Cluster expansion of a lattice gas on the square-kagome lattice: how to share the energy among clusters

The infinite square-kagome lattice has sites (−1,−1), (1,−1), (−1,1), (1,1) of type A and (3,0), (0,3) of type B, repeated with periods (6,0) and (0,6), with metric R² = x² + y². Each site has an occupation n = 0 or 1, and H = Σ V nᵢnⱼ + Σ W nᵢnⱼnₖ − Σ μ nᵢ, counting each pair once, with couplings labelled by symmetry class. W₁ acts on every image of the triangle (1,−1), (3,0), (1,1) (2/3 per site). W₂ acts on every image of the right triangle (1,−1), (−1,1), (1,1) (2/3 per site).

class | R² | example | pairs per site
1 | 4 | (−1,1) to (1,1), A–A | 2/3
2 | 5 | (1,1) to (3,0), A–B | 4/3
4 | 16 | (1,1) to (5,1), A–A | 2/3

Bound the ground-state energy per site, E₀, for (V₁, V₂, V₄, W₁, W₂, μ) = (3, 1, 1, −1, 1, 7), (3, 3, 1, 1, −1, 2) and (8, 6, −1, 2, −3, 11).

With spatial averages θ = ⟨n⟩, P = ⟨nᵢnⱼ⟩ and T = ⟨nᵢnⱼnₖ⟩, the energy per site is E = (2/3)V₁P₁ + (4/3)V₂P₂ + (2/3)V₄P₄ + (2/3)W₁T₁ + (2/3)W₂T₂ − (2/3)μθ_A − (1/3)μθ_B. If a cluster's energy ε averages to E over its symmetry images, then E₀ ≥ min ε. Equal shares divide each coefficient by the number of such terms in the cluster. Optimized shares, from a linear program, move weight between terms that are congruent under the lattice's symmetries. Consistent marginals also allow differences of congruent products that are not in H, which average to zero too. Every bound is checked exactly on all states. The clusters need not be nested, and a site's letter also stands for its value.

sites | cluster | terms in θ_A, θ_B, P₁, P₂, P₄, T₁, T₂ | states up to symmetry
7 | a (−1,−1), b (1,−1), c (5,−1), d (3,0), e (−1,1), f (1,1), g (5,1) | 6, 1, 5, 4, 2, 2, 4 | 72
9 | a (−1,−1), b (1,−1), c (5,−1), d (7,−1), e (3,0), f (−1,1), g (1,1), k (5,1), l (7,1) | 8, 1, 8, 4, 2, 2, 8 | 152
11 | a (−1,−1), b (1,−1), c (5,−1), d (7,−1), e (−3,0), f (3,0), g (9,0), k (−1,1), l (1,1), m (5,1), o (7,1) | 8, 3, 8, 8, 2, 4, 8 | 576

For (3, 1, 1, −1, 1, 7), take vacancies only where x + y ≡ 1, 2 mod 3 (6-site cell). Its moments (θ_A, θ_B, P₁, P₂, P₄, T₁, T₂) are (1/2, 1, 0, 1/2, 0, 0, 0), so E₀ ≤ −4. The table gives a lowest state of each cluster under equal shares, and its lower bounds. Gaps, in brackets, are relative to the ordering energy (a uniformly random configuration’s energy minus this one’s), −5/2 + 4 = 3/2. Consistent marginals gain nothing over optimized shares on these clusters. An entry “same” repeats the bound to its left.

sites | lowest state | equal | optimized
7 | 1011101 | −194/45 (21%) | −4
9 | 100111001 | −25/6 (11%) | −4
11 | 01011111010 | −4 | same

So E₀ = −4. On 7 sites equal shares pick 1011101, which, averaged over the cluster's symmetries, gives ⟨bd⟩ = 0 but ⟨cd⟩ = 1, although these are congruent.

For (3, 3, 1, 1, −1, 2), take particles only where x + y ≡ 1, 2 mod 3 (6-site cell). Its moments are (1/2, 0, 0, 0, 0, 0, 0), so E₀ ≤ −2/3. Gaps, in brackets, are relative to the ordering energy, 2/3 + 2/3 = 4/3. Consistent marginals gain nothing over optimized shares on these clusters.

sites | lowest state | equal | optimized
7 | 0001100 | −8/9 (17%) | −2/3
9 | 000011001 | −1 (25%) | −2/3
11 | 00101010100 | −7/9 (8.3%) | −2/3

So E₀ = −2/3. On 7 sites equal shares pick 0001100, which gives ⟨a⟩ = 1/2 but ⟨c⟩ = 0.

For (8, 6, −1, 2, −3, 11), take particles on type A and vacancies on type B. Its moments are (1, 0, 1, 0, 1, 0, 1), so E₀ ≤ −14/3. Gaps, in brackets, are relative to the ordering energy, −29/12 + 14/3 = 9/4. Consistent marginals gain nothing over optimized shares on these clusters.

sites | lowest state | equal | optimized
7 | 1001100 | −227/45 (17%) | −14/3
9 | 100111001 | −6 (59%) | −14/3
11 | 01101010110 | −49/9 (35%) | −14/3

So E₀ = −14/3.

The linear programs for the two largest clusters took 0.06 s on 9 sites and 0.2 s on 11 sites.